Two electrons in an oblate quantum dot

Two electrons in a trap with frequencies 1, 1 and 3 have the relative Hamiltonian H = p² + ¼[x² + y² + 9z²] + λ/r on ℝ³, in oscillator units, with λ = 6. E₁ ≤ E₂ ≤ … are its singlet levels that are even in z, with angular momentum 2 about that axis.

Bounds, including ρ, are rounded outwards (lower ones down, upper ones up). Gaps come from the printed numbers.

At λ = 0, the levels 3(i + ½) + (j + 1), with i even and j = 2, 4, …, begin with 4.5 at (0, 2), 6.5 at (0, 4), 8.5 at (0, 6), 10.5 at (0, 8), 10.5 at (2, 2) and 12.5 at (0, 10). The tangent 6/r ≥ 9/2.94 − 3r²/2.94³ takes 0.4722 off each squared trap frequency, leaving modes 2.9202 and 0.7265. So E₁ ≥ 6.700 from 3.0612 + 0.5 × 2.9202 + 3 × 0.7265 and E₂ ≥ 8.153 from 3.0612 + 0.5 × 2.9202 + 5 × 0.7265.

Trial functions are rᵏ Y(l, m = 2) exp(−0.425r²), with θ the angle from the z axis and |l| ≤ k ≤ D. H sends rᵏ to [l(l + 1) − k(k + 1)]rᵏ⁻² + λrᵏ⁻¹ + (1.7k + 2.55)rᵏ + (−0.4725 + 2 cos²θ)rᵏ⁺², and between l = 2, 4 and 6, cos²θ has diagonal 1/7, 31/77, 5/11 and couplings √(4/147) and √(224/4719).

Levels rise with λ, and if Eₙ₊₁ ≥ ρ, a state with mean η < ρ and variance σ² proves Eₙ ≥ η − σ²/(ρ − η). So start from E₆ ≥ 12.5, and raise λ while the Ritz value of E₅ (D = 28) stays under that.
λ | Ritz values just below η | η − σ²/(ρ − η) | from here on
5.2 | 6.64, 8.50, 10.39, 12.28 | 12.4588 − (1.4×10⁻⁶)/(12.5 − 12.4588) | E₅ ≥ 12.458
5.6 | 6.79, 8.64, 10.52 | 12.4169 − (4.2×10⁻⁵)/(12.458 − 12.4169) | E₄ ≥ 12.415

At λ = 6, take ρ = 12.415. On the lowest three Ritz vectors, each negative eigenvalue μ of H − ρ against (H − ρ)² gives one of Lehmann's lower bounds ρ + 1/μ, from E₃ down. E₁'s gap is relative to its Coulomb shift 2.44.
D | functions | E₃ | E₂ | E₁ | σ² for E₁ | gap | time
4 | 4 | [7.83, 14.93] | [5.65, 10.86] | ≤ 7.321 | 1.8 | – | 7 ms
6 | 9 | [9.00, 12.80] | [6.91, 9.46] | ≤ 7.027 | 0.66 | – | 10 ms
8 | 16 | [9.20, 11.50] | [6.99, 8.99] | [5.72, 6.96] | 0.18 | 51% | 10 ms
12 | 36 | [10.15, 10.75] | [8.739, 8.796] | [6.9374, 6.9389] | 0.0067 | 0.061% | 30 ms
16 | 64 | [10.616, 10.665] | [8.7847, 8.7864] | [6.938443, 6.938470] | 0.00014 | 0.0011% | 40 ms
24 | 144 | [10.660320, 10.660374] | [8.78614366, 8.78614438] | [6.938463912, 6.938463918] | 2.8×10⁻⁸ | 2.5×10⁻⁷% | 0.11 s
For E₁ alone, ρ = 8.153 would have served too. E₁'s trial state has weights 0.8098, 0.1570, 0.0282, 0.0043, 0.0006 in l = 2, 4, 6, 8, 10, and under 0.0001 in each other l.